An octomino in the magnetic field B = 2.5

· ■ ■ · ·
· ■ ■ ■ ■
■ ■ · · ·

These unit squares have the origin at the picture's lower left corner. Bound the lowest eigenvalue λ₁ of the continuum (−i∇ − A)², with curl A = B and hard walls.

Bounds, including that on |A|, are rounded outwards (lower ones down, upper ones up). Percentages come from the printed bounds.

The flux is 2.5×8/2π = 3.18 quanta. Take A = B(−0.7y + 1, 0.3x − 0.6).

hull corner | A/B | squared
(3, 3) | (−1.1, 0.3) | 1.3
(1, 3) | (−1.1, −0.3) | 1.3
(0, 1) | (0.3, −0.6) | 0.45
(0, 0) | (1, −0.6) | 1.36
(2, 0) | (1, 0) | 1
(5, 1) | (0.3, 0.9) | 0.9
(5, 2) | (−0.4, 0.9) | 0.97

So |A| ≤ 1.17B, and by the triangle inequality no √λₙ moves faster than 1.17 per unit of B. If the bound so carried for level n exceeds Ritz value n − 1, Lehmann–Goerisch restores tight lower bounds below n. Each step thus spends at least one level. At B = 0, where Lehmann–Goerisch starts the chain from Liu's bound on a higher level, 4.4712 ≤ λ₁ ≤ 4.4717. Each row carries one bound to the next field, checks it against the Ritz value below it, and encloses λ₁ there.

at the old B | new B | carried bound | Ritz | λ₁
λ₂₆ ≥ 51.13 | 0.02 | (√51.13 − 0.0234)² ≥ 50.79 | λ₂₅ ≤ 49.39 | 4.471 to 4.472
λ₂₃ ≥ 47.32 | 0.04 | (√47.32 − 0.0234)² ≥ 46.99 | λ₂₂ ≤ 46.37 | 4.471 to 4.472
λ₂₀ ≥ 43.93 | 0.06 | (√43.93 − 0.0234)² ≥ 43.62 | λ₁₉ ≤ 42.25 | 4.471 to 4.472
λ₁₉ ≥ 41.90 | 0.1 | (√41.90 − 0.0468)² ≥ 41.29 | λ₁₈ ≤ 40.12 | 4.471 to 4.473
λ₁₇ ≥ 39.75 | 0.2 | (√39.75 − 0.117)² ≥ 38.28 | λ₁₆ ≤ 37.46 | 4.473 to 4.475
λ₁₆ ≥ 37.13 | 0.34 | (√37.13 − 0.1638)² ≥ 35.16 | λ₁₅ ≤ 34.47 | 4.479 to 4.480
λ₁₅ ≥ 34.21 | 0.48 | (√34.21 − 0.1638)² ≥ 32.32 | λ₁₄ ≤ 31.92 | 4.487 to 4.488
λ₁₄ ≥ 31.71 | 0.52 | (√31.71 − 0.0468)² ≥ 31.18 | λ₁₃ ≤ 30.70 | 4.490 to 4.491
λ₁₃ ≥ 30.44 | 0.68 | (√30.44 − 0.1872)² ≥ 28.40 | λ₁₂ ≤ 28.08 | 4.503 to 4.505
λ₁₂ ≥ 27.95 | 0.74 | (√27.95 − 0.0702)² ≥ 27.21 | λ₁₁ ≤ 26.88 | 4.509 to 4.511
λ₁₁ ≥ 26.73 | 0.96 | (√26.73 − 0.2574)² ≥ 24.13 | λ₁₀ ≤ 23.67 | 4.535 to 4.537
λ₁₀ ≥ 23.54 | 1.06 | (√23.54 − 0.117)² ≥ 22.41 | λ₉ ≤ 22.31 | 4.549 to 4.551
λ₉ ≥ 22.10 | 1.3 | (√22.10 − 0.2808)² ≥ 19.53 | λ₈ ≤ 19.32 | 4.589 to 4.590
λ₈ ≥ 19.28 | 1.5 | (√19.28 − 0.234)² ≥ 17.27 | λ₇ ≤ 17.03 | 4.628 to 4.629
λ₇ ≥ 16.99 | 1.62 | (√16.99 − 0.1404)² ≥ 15.85 | λ₆ ≤ 15.65 | 4.654 to 4.655
λ₆ ≥ 15.59 | 1.86 | (√15.59 − 0.2808)² ≥ 13.45 | λ₅ ≤ 13.34 | 4.711 to 4.713
λ₅ ≥ 13.25 | 2.02 | (√13.25 − 0.1872)² ≥ 11.92 | λ₄ ≤ 11.82 | 4.754 to 4.756
λ₄ ≥ 11.76 | 2.18 | (√11.76 − 0.1872)² ≥ 10.51 | λ₃ ≤ 10.24 | 4.800 to 4.802
λ₃ ≥ 10.18 | 2.36 | (√10.18 − 0.2106)² ≥ 8.880 | λ₂ ≤ 8.704 | 4.856 to 4.858
λ₂ ≥ 8.631 | 2.5 | (√8.631 − 0.1638)² ≥ 7.695 | λ₁ ≤ 4.905 | 4.9030 to 4.9043

After 20 steps with 1231 quintic functions (8.1 s), 4.9030 ≤ λ₁ ≤ 4.9043, a width of 0.30% of the magnetic shift, which is about 4.9043 − 4.4712 = 0.4331. The Landau bound λ₁ ≥ B reaches 51% of λ₁, and the diamagnetic bound, which is the field-free 4.4712, reaches 91%. Uncertified, the field-free state has the position covariance C ≈ [0.165, 0.008; 0.008, 0.163], so its shift B² det C/tr C ≈ 0.511 in the best linear gauge is 1.18 times the true one.